Moments of a positive wave function for a sextic potential in three dimensions

(a) A particle in three dimensions has H = −∇² + V with V = r⁶/4 + r⁴ − 2r² (ħ²/2m = 1). E₀ is its lowest energy with angular momentum ℓ = 1. Enclose E₀ by the method of Handy and Bessis, with no trial state.
(b) As in (a), with ℓ = 3.

Bounds are rounded outwards (lower ones down, upper ones up). Gaps and percentages come from the rounded numbers as printed.

(a) Writing ψ = rYf(r), with Y a spherical harmonic, makes f a radial function in 5 dimensions, with ∇²f = f″ + 4f′/r and weight r⁴.

The lowest eigenfunction f is positive, so μₙ = (r²ⁿ e^(−r⁴/8 − r²/2), f) are moments of a positive measure; set μ₀ = 1. Moving H onto the test function gives Eμₙ = (H(r²ⁿ e^(−r⁴/8 − r²/2)), f), which fixes each next moment.

Eμ₀ = 5μ₀ + μ₁/2 gives μ₁ = 2E − 10. Now μ₁ ≥ 0, that is E ≥ 5.

Eμ₁ = −10μ₀ + 9μ₁ + 5μ₂/2 gives μ₂ = (4E² − 56E + 200)/5. By Cauchy–Schwarz, μ₀μ₂ − μ₁² ≥ 0, that is −4E² + 36E − 75 ≥ 0. Its real zeros are near 3.28 and 5.72474. It is negative for E ≥ 5.725, so E₀ < 5.725.

Eμ₂ = −28μ₁ + 13μ₂ + 9μ₃/2 gives μ₃ = (8E³ − 216E² + 2416E − 8000)/45. By Cauchy–Schwarz, μ₁μ₃ − μ₂² ≥ 0, that is −4E⁴ + 92E³ − 479E² + 50E + 2500 ≥ 0. Its real zeros are near −1.90, 3.77, 5.63429 and 15.5. It is negative on [5, 5.634], so E₀ > 5.634.

Eμ₃ = −54μ₂ + 17μ₃ + 13μ₄/2 gives μ₄ = (16E⁴ − 704E³ + 16064E² − 152576E + 466400)/585. By Cauchy–Schwarz, μ₂μ₄ − μ₃² ≥ 0, that is −4E⁶ + 180E⁵ − 2299E⁴ + 5876E³ + 28034E² − 112100E + 117500 ≥ 0. Its real zeros are near −3.79, 5.67048, 15.6 and 24.1. It is negative on [5.671, 5.725], so E₀ < 5.671.

So 5.634 ≤ E₀ ≤ 5.671, a gap of 0.57% of the height above the bottom of the well (6.49). Numerically (uncertified) E₀ ≈ 5.6592. On the same scale the lower bounds 5.000 and 5.634 miss it by 10% and 0.39%, and the upper bounds 5.725 and 5.671 by 1.0% and 0.18%.

(b) Writing ψ = r³Yf(r), with Y a spherical harmonic, makes f a radial function in 9 dimensions, with ∇²f = f″ + 8f′/r and weight r⁸.

Eμ₀ = 9μ₀ + 5μ₁/2 gives μ₁ = (2E − 18)/5. Now μ₁ ≥ 0, that is E ≥ 9.

Eμ₁ = −18μ₀ + 13μ₁ + 9μ₂/2 gives μ₂ = (4E² − 88E + 648)/45. By Cauchy–Schwarz, μ₀μ₂ − μ₁² ≥ 0, that is −4E² + 52E + 81 ≥ 0. Its real zeros are near −1.41 and 14.4057. It is negative for E ≥ 14.41, so E₀ < 14.41.

Eμ₂ = −44μ₁ + 17μ₂ + 13μ₃/2 gives μ₃ = (8E³ − 312E² + 5872E − 36288)/585. By Cauchy–Schwarz, μ₁μ₃ − μ₂² ≥ 0, that is −4E⁴ + 140E³ − 739E² − 7614E + 26244 ≥ 0. Its real zeros are near −6.46, 3.02, 13.4620 and 25.0. It is negative on [9, 13.46], so E₀ > 13.46.

So 13.46 ≤ E₀ ≤ 14.41, a gap of 6.5% of the height above the bottom of the well (14.7). Numerically (uncertified) E₀ ≈ 13.863. On the same scale the lower bounds 9.00 and 13.46 miss it by 33% and 2.7%, and the upper by 3.7%.